Ground state of 5 logarithmic charges on the half-line x > −3 beside 2 fixed charges

5 classical unit charges move on the half-line x > −3, with the pair energy −ln|x − x′|. Each also has the energy U(x) = (1/2)x − (3/2) ln|x + 3| − 2 ln|x|, from a uniform field, a charge 3/2 fixed at −3 and a charge 2 fixed at 0. Find the lowest energy E₀, and how many charges lie on each side of 0.

Bounds, including the cost of any other n, are rounded outwards (lower ones down, upper ones up). Gaps come from the printed bounds.

With the order fixed, and the number n of charges left of 0, every term is convex, so the energy lies above its tangent plane and a stationary point is that sector's minimum. Following Stieltjes, let y = Π(x − x_i). The force on x_i from the other mobile charges is y″/(2y′), and must equal U′ = 1/2 − (3/2)/(x + 3) − 2/x. So (x² + 3x)y″ + (−x² + 4x + 12)y′ vanishes at all 5 zeros of y, and is a multiple of y. The leading power fixes the factor as −5x + λ, with λ still free.

Moving −5xy to the left leaves a tridiagonal eigenvalue problem for λ:
1 ↦ 5x
x ↦ 4x² + 4x + 12
x² ↦ 3x³ + 10x² + 30x
x³ ↦ 2x⁴ + 18x³ + 54x²
x⁴ ↦ x⁵ + 28x⁴ + 84x³
x⁵ ↦ 40x⁵ + 120x⁴
The leading minors of λ minus this matrix, by the three-term recursion, are
λ
λ² − 4λ − 60
λ³ − 14λ² − 140λ + 600
λ⁴ − 32λ³ − 50λ² + 3768λ − 1080
λ⁵ − 60λ⁴ + 678λ³ + 7520λ² − 83064λ − 70560
λ⁶ − 100λ⁵ + 2958λ⁴ − 15760λ³ − 377864λ² + 2799840λ + 2952000

The last has 6 real roots. Each gives a y with a different n, as isolating its zeros in interval arithmetic shows, so every sector is covered. Σx and E use the unrounded zeros.
λ | Σx | zeros | n | E, at least
−10.487 | 50.487 | 2.279, 5.022, 8.712, 13.681, 20.794 | 0 | −34.0495
−0.941 | 40.941 | −2.172, 3.665, 7.434, 12.439, 19.574 | 1 | −35.666752
9.042 | 30.958 | −2.434, −1.511, 5.791, 10.953, 18.16 | 2 | −34.0272
20.37 | 19.63 | −2.578, −1.905, −1.043, 8.85, 16.305 | 3 | −29.0846
33.486 | 6.514 | −2.672, −2.15, −1.473, −0.743, 13.553 | 4 | −20.5180
48.53 | −8.53 | −2.739, −2.32, −1.769, −1.15, −0.551 | 5 | −7.8581
Each sector attains its E, so −35.666752 ≤ E₀ ≤ −35.666751, with n = 1. Any other n costs at least 1.6 more. For n = 1, y ≈ x⁵ − 40.94x⁴ + 532.4x³ − 2215x² − 1129x + 14406.

Cluster bounds, for comparison. Averaging over all subsets of m charges, E is 20/(m(m − 1)) times the mean energy of a subset in the weaker field tU, with t = (m − 1)/4. The same equation gives a subset's minimum. The last column is the gap per pair, relative to the unit coupling.
m | t | best positions | minimum | factor | lower bound | gap
2 | 1/4 | −2.119, 13.354 | −4.00652 | 10 | −40.066 | 44%
3 | 1/2 | −2.151, 6.497, 16.645 | −11.40871 | 10/3 | −38.030 | 24%
4 | 3/4 | −2.165, 4.555, 10.115, 18.422 | −21.99169 | 5/3 | −36.653 | 9.9%